Pairing of 22 active electrons in Hückel levels of a truncated icosahedron: quasi-spin bounds

Above a frozen core, the model keeps three levels (g_g+h_g, h_u, t_1u) at ε = 0, 0.38, 1.14 (in model units), with room for 9, 5, 3 time-reversed pairs. Of the 22 electrons, two in h_u stay unpaired (seniority 2), and their fixed energy 0.76 is left out. With p_j pairs in level j, and S₊ = Σ S_j₊ creating a pair in any state,
H = 0.76 p₂ + 2.28 p₃ − G S₊S₋, G = 0.2.
Bound the lowest energy E in this sector.

Bounds are rounded outwards (lower ones down, upper ones up), and the terms that go into them to the safe side. Gaps come from the printed numbers, unless stated otherwise.

Blocking leaves Ω = 9, 3, 3 places for 10 pairs. The levels are quasi-spins 9/2, 3/2, 3/2, with S_j₊S_j₋ = p_j(Ω_j − p_j + 1). The Fermi sea p = (9, 1, 0) gives E ≤ 0.76 − 0.2·(9·1 + 1·3) = −1.64. The total quasi-spin is ≤ 15/2, so its Casimir gives S₊S₋ ≤ 10·6 = 60 and E ≥ 0.76 − 0.2·60 = −11.24. The state φ that attains 60 fills each level to 2/3, and has energy (2/3)·9.12 − 12 ≤ −5.92.

Pair vibrations (RPA). Close the lowest two levels, with twelve pairs and energy 2.28. Let b = S_j₋/√Ω_j above and S_j₊/√Ω_j below. Then b†b is at most the number of excitations and [b, b†] ≤ 1, so Bogoliubov's sum of squares for true bosons, if stable, still bounds H from below. Give the bosons the coupling 0.063, and bound the other 0.137 of G by the Casimir. The modes solve
9/z + 3/(z − 0.76) + 3/(2.28 − z) = 1/0.063.
At z = 1.275 the left side is at most 7.059 + 5.826 + 2.986 < 1/0.063, so this chemical potential is stable, and the roots below that are ≤ 0.399 and 1.275. Their shifts from the closed levels give the zero-point energy, and the two missing pairs count at the chemical potential, so E ≥ 2.28 − 2·1.275 − (0.399 − 0) − (1.275 − 0.76) − 0.137·60 ≥ −9.41.

Schur complement. The state φ draws 10 of 15 places without replacement, so its energy variance is (10·5/14)·[17.328/15 − (9.12/15)²] ≤ 2.806. Orthogonal to φ the quasi-spin is ≤ 13/2, so S₊S₋ ≤ 9·5 and H ≥ 0.76 − 0.2·45 = −8.24. The lower root of (−5.92 − E)(−8.24 − E) = 2.806 gives E ≥ −9.12.

Barta. No off-diagonal element of H is positive, so E is at least the least local energy Hψ/ψ of any ψ > 0. With the amplitude Π x_j^p_j on each placement of the 10 pairs, Hψ/ψ = Σ 2ε_j p_j − G[10 + (Σ p_j/x_j)(Σ (Ω_j − p_j) x_j)]. For x = 1, 0.75, 0.47, the five lowest of the 15 fillings p and the highest are
(4, 3, 3): 9.12 − 0.2·(10 + 14.383·5) ≥ −7.263
(9, 1, 0): 0.76 − 0.2·(10 + (31/3)·2.91) ≥ −7.254
(7, 3, 0): 2.28 − 0.2·(10 + 11·3.41) ≥ −7.222
(8, 2, 0): 1.52 − 0.2·(10 + 10.6667·3.16) ≥ −7.222
(5, 3, 2): 6.84 − 0.2·(10 + 13.2554·4.47) ≥ −7.011
(7, 0, 3): 6.84 − 0.2·(10 + 13.383·4.25) ≥ −6.536
So E ≥ −7.263.

Two-level pieces. Write H as a sum of two pieces, each with one step of the spectrum and a share of G, so that E is at least the sum of their minima. With q pairs above level k, a piece is tridiagonal in q, for two quasi-spins that Perron–Frobenius makes maximal.
k | piece | quasi-spins | q | lowest ≥
1 | 0.76 q − 0.074 S₊S₋ | 9/2, 3 | 1 to 6 | −1.864
2 | 1.52 q − 0.126 S₊S₋ | 6, 3/2 | 0 to 3 | −5.306
Piece 1 has diagonal (−0.35, −0.404, −0.162, 0.376, 1.21, 2.34) and off-diagonal −0.074·(√90, √192, √252, √240, √150). Shifted by 1.864, its pivots are 1.51, 1.13, 0.775, 0.460, 0.217, 0.41 > 0.
Piece 2 has diagonal (−3.78, −3.394, −2.504, −1.11) and off-diagonal −0.126·(√90, 12, √120). Shifted by 5.306, its pivots are 1.53, 0.976, 0.459, 0.044 > 0.
Summing both, E ≥ −7.170.

The projected BCS state (S₁₊ + 0.78 S₂₊ + 0.44 S₃₊)¹⁰|blocked⟩/10! has a squared norm of about 88.9, the t¹⁰ coefficient of (1 + t)⁹ (1 + 0.6084 t)³ (1 + 0.1936 t)³. It has ⟨p⟩ ≈ 6.93, 1.99, 1.08 and, from unrounded values, Σ 2ε_j⟨p_j⟩ ≤ 3.979 and ⟨S₊S₋⟩ ≥ 54.58934, so E ≤ 3.979 − 0.2·54.58934 ≤ −6.9388. Barta's least and greatest local energies Hψ/ψ for a converged ψ > 0 (15 components, 10 ms) give −6.9409 ≤ E ≤ −6.9408, with ⟨p⟩ ≈ 6.93, 1.98, 1.09. That upper bound is a gain of 5.3008 on the sea, of which this projected state misses 0.038%.

The column G = 0.2 gives the gap from each lower bound above to −6.9408, as a share of that gain. The other two use their own gains, and retuned, unrounded bounds.
method | G = 0.05 | G = 0.2 | G = 0.8 | time
Casimir | 696% | 81% | 15% | <1 ms
bosons | 141% | 47% | 9.7% | 40 ms
Schur | 629% | 41% | 0.47% | <1 ms
Barta | 72% | 6.1% | 0.23% | 20 ms
two-level pieces | 118% | 4.3% | 0.16% | 7 ms